The order of the low levels of H₅³⁺ (regular pentagon, R = 1.25 bohr)

Two electrons move in the continuum around fixed nuclei: H(1), H(2), H(3), H(4) and H(5) go round a regular pentagon of side R, where R = 1.25. In atomic units Ĥ = h₁ + h₂ + 1/r₁₂, with h = −∇²/2 − 1/r_H(1) − 1/r_H(2) − 1/r_H(3) − 1/r_H(4) − 1/r_H(5). Energies omit the nuclear repulsion, 5·1/1.25 + 5·1/2.023 ≈ 6.472. The point group is D5h, with H(1) at (1.06, 0, 0) and the others placed by symmetry. Levels are numbered 1¹A₁′, 2¹A₁′, … in each sector. How much of their order can be proved?

Bounds are rounded outwards (lower ones down, upper ones up). Gaps come from the printed numbers.

The states of h below −0.59 are counted by the eigenvalues above 1 of its Birman–Schwinger kernel. Expanding that in 1425 Sturmians, with a bound on the rest, shows that eigenvalue number 30 is at most 0.959, so there are only 29: 5×a₁′ + 4×e₁′ + 4×a₂″ + 3×e₂′ + 2×e₁″ + e₂″. Gaussian orbitals |i⟩ approximate those, and 2×a₁′ + 2×e₂′ + e₁″ + e₁′ more allow for correlation. Bounds on their residuals prove h ≥ Σ eᵢ|i⟩⟨i| − 0.59(1 − P), where P projects on all 39. These are the main ones used below, with their radius about the centre of charge and their e:

orbital | √⟨r²⟩ | e
1a₁′ | 1.17 | −3.471
1e₁′ | 1.51 | −2.546
1a₂″ | 1.82 | −1.906
2a₁′ | 2.54 | −1.544
1e₂′ | 2.1 | −1.543
1e₁″ | 2.6 | −1.250
3a₁′ | 2.6 | −1.239
2e₁′ | 3.3 | −1.171
2a₂″ | 3.7 | −1.001

Without repulsion a configuration has its bare energy, the sum of its e. A state with an electron outside P is only known to lie above −3.471 − 0.59 = −4.061, a ceiling on every bound from these orbitals. Bazley's projection restores part of the repulsion: by Cauchy–Schwarz, 1/r₁₂ is at least the operator that is (Q r₁₂ Q)⁻¹ on a set Q of configurations and 0 elsewhere, so that replacement lowers every level. Here Q holds all 1521 products, and the true Ĥ in the same space gives upper bounds (24 s). Each gap is relative to the level's distance below the one-electron ion at −3.470.

level | leading configuration (uncertified) | its bare energy | lower | upper | gap
1¹A₁′ | (1a₁′)² 97% | −3.471 − 3.471 = −6.942 | −6.197 | −6.167 | 1.1%
1³E₁′ | 1a₁′ 1e₁′ 99% | −3.471 − 2.546 = −6.017 | −5.489 | −5.481 | 0.40%
1¹E₁′ | 1a₁′ 1e₁′ 95% | −3.471 − 2.546 = −6.017 | −5.246 | −5.205 | 2.4%
1³A₂″ | 1a₁′ 1a₂″ 98% | −3.471 − 1.906 = −5.377 | −4.880 | −4.863 | 1.2%
1¹A₂″ | 1a₁′ 1a₂″ 94% | −3.471 − 1.906 = −5.377 | −4.794 | −4.754 | 3.1%
1¹E₂′ | (1e₁′)² 52% | −2.546 − 2.546 = −5.092 | −4.635 | −4.630 | 0.43%
1³A₁′ | 1a₁′ 2a₁′ 96% | −3.471 − 1.544 = −5.015 | −4.606 | −4.598 | 0.71%
1³A₂′ | (1e₁′)² 98% | −2.546 − 2.546 = −5.092 | −4.551 | −4.542 | 0.84%
2¹A₁′ | 1a₁′ 2a₁′ 89% | −3.471 − 1.544 = −5.015 | −4.550 | −4.526 | 2.3%
1³E₂′ | 1a₁′ 1e₂′ 96% | −3.471 − 1.543 = −5.014 | −4.533 | −4.520 | 1.2%
3¹A₁′ | (1e₁′)² 76% | −2.546 − 2.546 = −5.092 | −4.437 | −4.406 | 3.3%
2¹E₂′ | 1a₁′ 1e₂′ 43% | −3.471 − 1.543 = −5.014 | −4.364 | −4.323 | 4.8%
1¹E₁″ | 1a₁′ 1e₁″ 90% | −3.471 − 1.250 = −4.721 | −4.326 | −4.311 | 1.8%
1³E₁″ | 1a₁′ 1e₁″ 94% | −3.471 − 1.250 = −4.721 | −4.325 | −4.310 | 1.8%
2³A₁′ | 1a₁′ 3a₁′ 93% | −3.471 − 1.239 = −4.710 | −4.312 | −4.297 | 1.8%
2³E₁′ | 1a₁′ 2e₁′ 95% | −3.471 − 1.171 = −4.642 | −4.307 | −4.300 | 0.84%
2¹E₁′ | 1a₁′ 2e₁′ 90% | −3.471 − 1.171 = −4.642 | −4.287 | −4.272 | 1.9%
4¹A₁′ | 1a₁′ 3a₁′ 71% | −3.471 − 1.239 = −4.710 | −4.286 | −4.258 | 3.6%
2³A₂″ | 1a₁′ 2a₂″ 91% | −3.471 − 1.001 = −4.472 | −4.177 | −4.159 | 2.6%
2¹A₂″ | 1a₁′ 2a₂″ 82% | −3.471 − 1.001 = −4.472 | −4.161 | −4.129 | 4.9%

The same calculation puts every other level at −4.072 or above, so exactly 6·1 + 5·2 + 5·3 + 4·6 = 55 states lie lower, counting each level's spin and spatial degeneracy. The proved order is 1¹A₁′ < 1³E₁′ < 1¹E₁′ < 1³A₂″ < 1¹A₂″ < 1¹E₂′ < 1³A₁′ < {1³A₂′, 2¹A₁′, 1³E₂′} < 3¹A₁′ < {2¹E₂′, 1¹E₁″, 1³E₁″, 2³A₁′, 2³E₁′} < {2¹E₁′, 4¹A₁′} < {2³A₂″, 2¹A₂″}, with chains of overlapping enclosures in braces. Within braces, 1³A₂′ lies below 1³E₂′; 2¹E₂′ lies below 2³A₁′ and 2³E₁′; 1¹E₁″ and 1³E₁″ lie below 2³E₁′. Repulsion puts 1³E₂′ below 3¹A₁′, although 1a₁′ 1e₂′ starts 0.078 above (1e₁′)².

Separate Temple–Lehmann bounds with correlated Gaussians narrow 1¹A₁′ to [−6.17102923, −6.17102686], 1³E₁′ to [−5.4822070, −5.4821918] and 1¹E₁′ to [−5.2106028, −5.2105588].

Where one configuration makes up at least half of both a triplet and a singlet of the same symmetry, the best of these enclosures test Hund's rule. The means are those of the pure configuration in each spin:

configuration | levels | ⟨r₁₂⟩ | ⟨1/r₁₂⟩ | singlet − triplet | lower level
1a₁′ 1e₁′ | 1³E₁′, 1¹E₁′ | 2.06, 1.46 | 0.552, 0.897 | [0.2715890, 0.2716482] | triplet
1a₁′ 1a₂″ | 1³A₂″, 1¹A₂″ | 2.16, 1.86 | 0.535, 0.687 | [0.069, 0.126] | triplet
1a₁′ 2a₁′ | 1³A₁′, 2¹A₁′ | 2.63, 2.55 | 0.442, 0.553 | [0.048, 0.080] | triplet
1a₁′ 1e₁″ | 1³E₁″, 1¹E₁″ | 2.65, 2.63 | 0.440, 0.471 | [−0.016, 0.014] | undecided
1a₁′ 3a₁′ | 2³A₁′, 4¹A₁′ | 2.65, 2.63 | 0.439, 0.470 | [0.011, 0.054] | triplet
1a₁′ 2e₁′ | 2³E₁′, 2¹E₁′ | 3.27, 3.25 | 0.362, 0.405 | [0.013, 0.035] | triplet
1a₁′ 2a₂″ | 2³A₂″, 2¹A₂″ | 3.68, 3.65 | 0.329, 0.364 | [−0.002, 0.048] | undecided